Exactly solvable pieces for the SU(3) Heisenberg model on the doubled CdSO₄ net, J = (1, 1, 1)

SU(3) spins, each with three colours, sit on the infinite doubled CdSO₄ net (two copies, or layers, joined site by site). Its 3D cell has four sites (A1 to A4), and A1(1,0,0) is A1 shifted by (1,0,0) cells. Each cell's ten bonds form three symmetry classes:
class 1, J₁ = 1: A1–A1(1,0,0), A2–A2(0,1,0), A3–A3(0,1,0), A4–A4(1,0,0) (in a layer, making chains)
class 2, J₂ = 1: A1–A2, A1–A2(0,0,1), A3–A4, A3–A4(0,0,−1) (in a layer, making chains)
class 3, J₃ = 1: A1–A4, A2–A3 (rungs, making dimers)
H = Σ J Pᵢⱼ counts each bond once, and Pᵢⱼ swaps two sites' colours. Bound the ground-state energy per site, e.

Decimal bounds are rounded outwards (lower ones down, upper ones up). Gaps and percentages come from the printed numbers.

Let pₖ be the mean of ⟨P⟩ over class k. The classes have 1, 1 and 1/2 bonds per site, so e = p₁ + p₂ + (1/2)p₃. An operator inequality on a small piece, averaged over its symmetry copies, constrains p₁, p₂ and p₃ in any state. Minimizing e under such constraints gives a lower bound. A piece's sites are numbered as listed. The sum C of all swaps within a set equals Σ (column − row) over the boxes of its Young diagram, which has at most three rows, and subsets' diagrams combine by the Littlewood–Richardson rule. Diagrams are given by row lengths, in the order of the C terms.

Single bonds allow −1 ≤ p₁, p₂, p₃ ≤ 1, so e ≥ −5/2, with the optimum p = (−1, −1, −1).

Stars.
(a) On the five-arm star {A1, A2, A4, A1(1,0,0), A1(−1,0,0), A2(0,0,1)}, P₁₂+P₁₃+P₁₄+P₁₅+P₁₆ = C(1…6) − C(2…6) has minimum −2, at [3,2,1] [3,2] (C = 0, 2) and [4,1,1] [4,1] (C = 3, 5), and next −1, for example at [2³] [2,2,1] (C = −3, −2). Its bonds 1–4, 1–5 (class 1), 1–2, 1–6 (class 2) and 1–3 (class 3) give 2p₁ + 2p₂ + p₃ ≥ −2, which the last optimum's −5 violates.
By (a), e = (1/2)(2p₁ + 2p₂ + p₃) ≥ −1, now at p = (0, −1/2, −1).

Complete multipartite pieces.
(b) On the square {A1, A3, A2, A4} (opposite corners first), P₁₃+P₁₄+P₂₃+P₂₄ = C(1…4) − C(3,4) − C(1,2) has minimum −2, at [2,1,1] [2] [1,1] (C = −2, 1, −1) and [2,2] [2] [2] (C = 0, 1, 1), up to swapping like groups of sites, and next 0, for example at [2,1,1] [1,1] [1,1] (C = −2, −1, −1). Its bonds 1–3, 2–4 (class 2) and 1–4, 2–3 (class 3) give 2p₂ + 2p₃ ≥ −2, which the last optimum's −3 violates.
They gain nothing, as p = (0, −1, 0) has the same energy and satisfies the earlier ones and both inequalities kept for these pieces. The other is 2p₁ + 2p₃ ≥ −2, from equal weights on the square {A1, A4(1,0,0), A4, A1(1,0,0)} (opposite corners first).

Trial states give upper bounds.
A group of n sites, antisymmetrized in n colours, has P = −1 inside. Between groups of n and m sites with s colours in common, ⟨P⟩ = s/(nm).
Colour {A1, A2(0,0,1)} with 1,2, {A2, A2(0,1,0)} with 2,3, {A3, A4(0,0,−1)} with 1,3, {A4, A3(0,0,1)} with 2,3, {A1(0,0,1), A1(−1,0,1)} with 1,3 and {A4(0,0,1), A3(0,0,2)} with 1,2, and repeat by (2,1,0), (1,−1,0) and (0,1,1). Then p₁ = (2 × (−1) + 10 × 1/4)/12 = 1/24, p₂ = (4 × (−1) + 8 × 1/4)/12 = −1/6 and p₃ = (5 × 1/4 + 1/2)/6 = 7/24, so e ≤ 1/48 < 0.0209.
Colour {A1, A2, A2(0,−1,0)} with 1,2,3, {A3, A1(0,0,−1), A4(0,0,−1)} with 1,2,3, {A4, A3(0,0,1), A3(0,−1,1)} with 1,2,3 and {A1(0,0,1), A4(0,0,1), A2(0,0,2)} with 1,2,3, and repeat by (1,0,0), (0,2,−1) and (0,1,1). Then p₁ = (2 × (−1) + 10 × 1/3)/12 = 1/9, p₂ = (4 × (−1) + 8 × 1/3)/12 = −1/9 and p₃ = (2 × (−1) + 4 × 1/3)/6 = −1/9, so e ≤ −1/18 < −0.0555.
Random colours have e = 5/6, and the second state gains 8/9 on that.

Each row keeps the pieces above it, except in the last column. Gaps run from the exact fractions above to the −1/18 of the second state, relative to that gain.
pieces added | inequalities kept for these pieces (the strongest for each left side) | e ≥ | gap | e ≥ from these and single bonds
single bonds | 6 | −2.5000 | 275% | −2.5000
stars | 13 | −1.0000 | 106% | −1.0000
complete multipartite pieces | 2 | −1.0000 | 106% | −2.0000
The last column also rests on:
  for complete multipartite pieces, e = p₁ + (1/2)p₂ + (1/4)(2p₂ + 2p₃) ≥ −1 − 1/2 − 1/2 = −2
Of the inequalities kept in all rows together, twelve aren't printed above, as no bound in the table needs them.

So −1.0000 ≤ e ≤ −0.0555. With e ≤ −1/18, single bonds and the lettered inequalities force p₁ ≤ 0.945.

With unweighted pieces alone, the bound depends on the number of colours as follows:
colours | inequalities that decide | e ≥
2 | 2p₁ + 2p₂ + p₃ ≥ −1 (five-arm star) | −1/2
3 | 2p₁ + 2p₂ + p₃ ≥ −2 (five-arm star) | −1
4 | 2p₁ + 2p₂ + p₃ ≥ −3 (five-arm star) | −3/2
5 | 2p₁ + 2p₂ + p₃ ≥ −4 (five-arm star) | −2
6 or 8 | p₁ ≥ −1 (bond); p₂ ≥ −1 (bond); p₃ ≥ −1 (bond) | −5/2